A sum of squares for the transverse-field Ising model on a graph of seven sites and eleven bonds

Each site has a spin ½ with Pauli matrices X, Y, Z, and a string is a product of these. Enclose the lowest eigenvalue E₀ of
  (a) H = −Z₁Z₂ − Z₁Z₃ − Z₁Z₄ − Z₂Z₃ − Z₂Z₄ − Z₃Z₅ − Z₃Z₆ − Z₄Z₅ − Z₄Z₆ − Z₅Z₇ − Z₆Z₇ − X₁ − X₂ − X₃ − X₄ − X₅ − X₆ − X₇
  (b) H = Z₁Z₂ + Z₁Z₃ + Z₁Z₄ + Z₂Z₃ + Z₂Z₄ + Z₃Z₅ + Z₃Z₆ + Z₄Z₅ + Z₄Z₆ + Z₅Z₇ + Z₆Z₇ − X₁ − X₂ − X₃ − X₄ − X₅ − X₆ − X₇

Bounds are rounded outwards (lower ones down, upper ones up). Unless stated otherwise, percentages come from the rounded numbers as printed.

(a) Giving each term its own lowest eigenvalue, E₀ ≥ −18. The aim is to write the energy as a constant plus squares A†A, whose means cannot be negative. H is unchanged by the site permutations (1 2), (3 4) and (5 6). Average the ground state over the group that these generate, and write ≃ between operators that then have equal means. Then H ≃ −Z₁Z₂ − 4Z₁Z₃ − 4Z₃Z₅ − 2Z₅Z₇ − 2X₁ − 2X₃ − 2X₅ − X₇. In A†A, two strings with real coefficients leave a cross term only if they commute, and a relative factor i reverses that. Take
  A₁ = 3 − Z₆Z₇ − 4X₆ − 3iZ₃Y₆
    A₁†A₁ = 35 − 6Z₆Z₇ − 24X₆ + 6Z₃X₆Z₇ − 24Z₃Z₆ ≃ 35 − 6Z₅Z₇ − 24X₅ + 6Z₃X₅Z₇ − 24Z₃Z₅
  A₂ = 3 − 10X₃ − 2iY₁Z₃ − 9iY₃Z₆
    A₂†A₂ = 194 − 60X₃ + 40Y₁Y₃ − 180Z₃Z₆ ≃ 194 − 60X₃ + 40Y₁Y₃ − 180Z₃Z₅
  A₃ = 10 − 9Z₁Z₂ − 6X₁
    A₃² = 217 − 180Z₁Z₂ − 120X₁
  A₄ = 3 − 3Z₆Z₇ − 2X₇ + iZ₃Y₆
    A₄†A₄ = 23 − 18Z₆Z₇ − 12X₇ − 6Z₃X₆Z₇ ≃ 23 − 18Z₅Z₇ − 12X₇ − 6Z₃X₅Z₇
  A₅ = 3Z₁ − 3Z₃ − iY₁ + iY₃
    A₅†A₅ = 20 − 18Z₁Z₃ − 6X₁ − 6X₃ − 2Y₁Y₃
Let W = 15A₁†A₁ + 2A₂†A₂ + A₃² + 15A₄†A₄ + 40A₅†A₅, and compare it with the energy term by term:
operator | coefficient in W | in 180H
Z₁Z₂ | −180 | −180
Z₁Z₃ | 40·(−18) = −720 | −720
Z₃Z₅ | 15·(−24) + 2·(−180) = −720 | −720
Z₅Z₇ | 15·(−6) + 15·(−18) = −360 | −360
X₁ | −120 + 40·(−6) = −360 | −360
X₃ | 2·(−60) + 40·(−6) = −360 | −360
X₅ | 15·(−24) = −360 | −360
X₇ | 15·(−12) = −180 | −180
Z₃X₅Z₇ | 15·6 + 15·(−6) = 0 | 0
Y₁Y₃ | 2·40 + 40·(−2) = 0 | 0
1 | 15·35 + 2·194 + 217 + 15·23 + 40·20 = 2275 | 0
So 180H ≃ W − 2275. As ⟨W⟩ ≥ 0, E₀ ≥ −455/36 ≥ −12.6389.

For an upper bound, take these blocks side by side (unnormalized, with Z = 1 on ↑):
  |↑↓↓⟩ + |↓↑↓⟩ + |↓↓↑⟩ + 7|↓↓↓⟩ on sites 1, 4 and 6, with ⟨X₁⟩ = ⟨X₄⟩ = ⟨X₆⟩ = 7/26, ⟨Z₁⟩ = ⟨Z₄⟩ = ⟨Z₆⟩ = −25/26, ⟨Z₁Z₄⟩ = ⟨Z₄Z₆⟩ = 12/13
  |↑↓↓⟩ + |↓↑↓⟩ + |↓↓↑⟩ + 7|↓↓↓⟩ on sites 2, 3 and 5, with ⟨X₂⟩ = ⟨X₃⟩ = ⟨X₅⟩ = 7/26, ⟨Z₂⟩ = ⟨Z₃⟩ = ⟨Z₅⟩ = −25/26, ⟨Z₂Z₃⟩ = ⟨Z₃Z₅⟩ = 12/13
  |↑⟩ + 4|↓⟩ on site 7, with ⟨X₇⟩ = 8/17, ⟨Z₇⟩ = −15/17
A term's mean is the product of its parts' means in the blocks. This gives ⟨H⟩ = −(−25/26)·(−25/26) − (−25/26)·(−25/26) − 12/13 − 12/13 − (−25/26)·(−25/26) − 12/13 − (−25/26)·(−25/26) − (−25/26)·(−25/26) − 12/13 − (−25/26)·(−15/17) − (−25/26)·(−15/17) − 7/26 − 7/26 − 7/26 − 7/26 − 7/26 − 7/26 − 8/17 ≤ −12.0978.

Hence −12.6389 ≤ E₀ ≤ −12.0978, a gap of 4.5% of the trial energy's depth below the spectrum's mean (at 0). Numerically (uncertified) E₀ ≈ −12.1836, so the lower bound has 84% of the slack. Of the unrounded lower bound's slack in the ground state, in shares rounded to add up, the squares in turn hold 28%, 35%, 20%, 13%, 4%.

(b) Term by term, E₀ ≥ −18. Average as before. Then H ≃ Z₁Z₂ + 4Z₁Z₃ + 4Z₃Z₅ + 2Z₅Z₇ − 2X₁ − 2X₃ − 2X₅ − X₇. Take
  A₁ = 3 + 2Z₄Z₆ − 2X₄ − 2iY₂Z₃ + 2iY₂Z₄
    A₁†A₁ = 25 + 12Z₄Z₆ − 12X₄ − 8Y₂Y₄ − 8Z₃Z₄ ≃ 25 + 12Z₃Z₅ − 12X₃ − 8Y₁Y₃ − 8Z₃Z₄
  A₂ = 2 + 2Z₅Z₇ − X₇ − iY₅Z₇
    A₂†A₂ = 10 + 8Z₅Z₇ − 4X₇ − 4X₅ + 2Y₅Y₇
  A₃ = 3 + Z₁Z₂ + 3Z₂Z₄ − 2X₂ − iZ₂Y₄
    A₃†A₃ = 24 + 6Z₁Z₂ + 18Z₂Z₄ − 12X₂ + 6Z₁Z₄ − 6X₄ + 4Y₂Y₄ ≃ 24 + 6Z₁Z₂ + 24Z₁Z₃ − 12X₁ − 6X₃ + 4Y₁Y₃
  A₄ = 2 − 6X₅ + 4iZ₃Y₅ + 2iZ₄Y₅ + iZ₅Y₇
    A₄†A₄ = 61 − 24X₅ + 48Z₃Z₅ + 24Z₄Z₅ − 12Y₅Y₇ + 16Z₃Z₄ ≃ 61 − 24X₅ + 72Z₃Z₅ − 12Y₅Y₇ + 16Z₃Z₄
Let W = 2A₁†A₁ + 6A₂†A₂ + 4A₃†A₃ + A₄†A₄:
operator | in W | in 24H
Z₁Z₂ | 4·6 = 24 | 24
Z₁Z₃ | 4·24 = 96 | 96
Z₃Z₅ | 2·12 + 72 = 96 | 96
Z₅Z₇ | 6·8 = 48 | 48
X₁ | 4·(−12) = −48 | −48
X₃ | 2·(−12) + 4·(−6) = −48 | −48
X₅ | 6·(−4) − 24 = −48 | −48
X₇ | 6·(−4) = −24 | −24
Y₁Y₃ | 2·(−8) + 4·4 = 0 | 0
Z₃Z₄ | 2·(−8) + 16 = 0 | 0
Y₅Y₇ | 6·2 − 12 = 0 | 0
1 | 2·25 + 6·10 + 4·24 + 61 = 267 | 0
So 24H ≃ W − 267. Thus E₀ ≥ −89/8 = −11.125.

For an upper bound, take these blocks side by side:
  7|↑↑⟩ + 3|↑↓⟩ + 3|↓↑⟩ + |↓↓⟩ on sites 1 and 2, with ⟨X₁⟩ = ⟨Z₁⟩ = ⟨X₂⟩ = ⟨Z₂⟩ = 12/17, ⟨Z₁Z₂⟩ = 8/17
  |↑↑⟩ + 6|↓↑⟩ + |↓↓⟩ on sites 3 and 6, with ⟨X₃⟩ = ⟨X₆⟩ = 6/19, ⟨Z₃⟩ = −18/19, ⟨Z₆⟩ = 18/19, ⟨Z₃Z₆⟩ = −17/19
  |↑↑⟩ + 6|↓↑⟩ + |↓↓⟩ on sites 4 and 5, with ⟨X₄⟩ = ⟨X₅⟩ = 6/19, ⟨Z₄⟩ = −18/19, ⟨Z₅⟩ = 18/19, ⟨Z₄Z₅⟩ = −17/19
  |↑⟩ + 4|↓⟩ on site 7, with ⟨X₇⟩ = 8/17, ⟨Z₇⟩ = −15/17
This gives ⟨H⟩ = 8/17 + (12/17)·(−18/19) + (12/17)·(−18/19) + (12/17)·(−18/19) + (12/17)·(−18/19) + (−18/19)·(18/19) − 17/19 − 17/19 + (−18/19)·(18/19) + (18/19)·(−15/17) + (18/19)·(−15/17) − 12/17 − 12/17 − 6/19 − 6/19 − 6/19 − 6/19 − 8/17 ≤ −10.6061.

Hence −11.125 ≤ E₀ ≤ −10.6061, a gap of 4.9% of the trial energy's depth below the spectrum's mean (at 0). Numerically E₀ ≈ −10.7053, so the lower bound has 81% of the slack. The squares hold 55%, 9%, 14%, 22%.